Delsarte–Yudin bounds for 30 particles on the sphere S³ with the attractive–repulsive power law r⁴ − 2r³

N = 30 classical particles lie on the unit sphere in ℝ⁴, and r is the chord between two. The energy E sums r⁴ − 2r³ over all 435 pairs, and E₀ is its minimum. Particles may coincide.

Bounds, including those on the energy's second difference in N, are rounded outwards (lower ones down, upper ones up). Gaps and the slack on the trial come from the printed bounds.

Write r⁴ − 2r³ as f(t), with t = x·y = 1 − r²/2. The zonal polynomials of S³ are P₁ = t, P₂ = (4t² − 1)/3, P₃ = 2t³ − t, P₄ = (16t⁴ − 12t² + 1)/5, P₅ = (16t⁵ − 16t³ + 3t)/3, … By the addition theorem, each structure factor S_k = 1 + (1/15) Σ_pairs P_k(t) is a sum of squares. For h = Σ c_k P_k,
E = 450 c₀ − 15 h(1) + Σ_pairs (f − h) + 15 Σ_(k≥1) c_k S_k,
so E₀ ≥ 450 c₀ − 15 h(1) if h ≤ f and c₁, c₂, … ≥ 0. Numerically f = −1.21 + 0.278 P₁ + 1.31 P₂ − 0.232 P₃ − 0.0724 P₄ − 0.0306 P₅ − 0.0154 P₆ + … The negative P₃ term rules out h = f.

Linear programs find h, and interval arithmetic proves h ≤ f. The dual optimum (uncertified) gives a particle w partners at each contact point t, and its first negative S_k shows the least degree worth trying next.
degree | t (w) with w ≥ 0.01 | f(t) | lower bound | next S_k ≤ −0.002 (k ≤ 20) | seconds
1 | −0.034 (29) | −1.671 | −728 | S₂ = −8.6 | 0.04
2 | −0.25 (24), 1 (5) | −1.656, 0 | −596.049895 | – | 0.09

The best of 300 descents puts the particles on 5 sites, to within r = 0.02: 5 sites holding 6. Pairs of sites lie at t = −1/4 (×10). Its S_k start 0, 0, 11, 7.5, 1.9, 6.7. Its verified energy gives −596.049895 ≤ E₀ ≤ −596.049894. Random positions average −525.72, so the correlation energy (the amount that the upper bound saves) is 70.33. Relative to the correlation energy, the gap is 188% at degree 1 and under 0.0001% at 2.

A short certificate is exactly
h = −1.32457 + 0.2219 P₁ + 1.1026 P₂,
with h ≤ f proved on 22 subintervals. It has h(1) = −0.00007 against f(1) = 0, so E₀ ≥ −596.05545. Its slack on the trial is 0.00556. From unrounded values, the S_k supply under 0.1% of that. The table shares out the rest, assigning the trial's pairs to the nearest local minimum of f − h.
t | P₁, P₂ | f | h | pairs | share of slack
−0.25 | −0.25, −0.25 | −1.65569 | −1.65570 | 360 | 5.5%
1 | 1, 1 | 0 | −0.00007 | 75 | 94.5%

The same h gives E₀ ≥ −0.662285N² + 0.000035N for every N.
N | lower | trial's sites × occupancy | upper
28 | −519.231 | 3×6 + 2×5 | −518.396
29 | −556.981 | 4×6 + 1×5 | −556.430
30 | −596.05545 | 5×6 | −596.049894
31 | −636.455 | 1×7 + 4×6 | −635.882
32 | −678.179 | 2×7 + 3×6 | −677.332
With the best bounds for 30, this puts E₀(31) − 2E₀(30) + E₀(29) between −1.4 and −0.2.

Must particles come close? If all pairs have r ≥ r₀, h ≤ f is only needed there, and degree 20 gives E ≥ −596.0037 for r₀ = 0.02. That exceeds the upper bound, so every ground state has a pair with r < 0.02.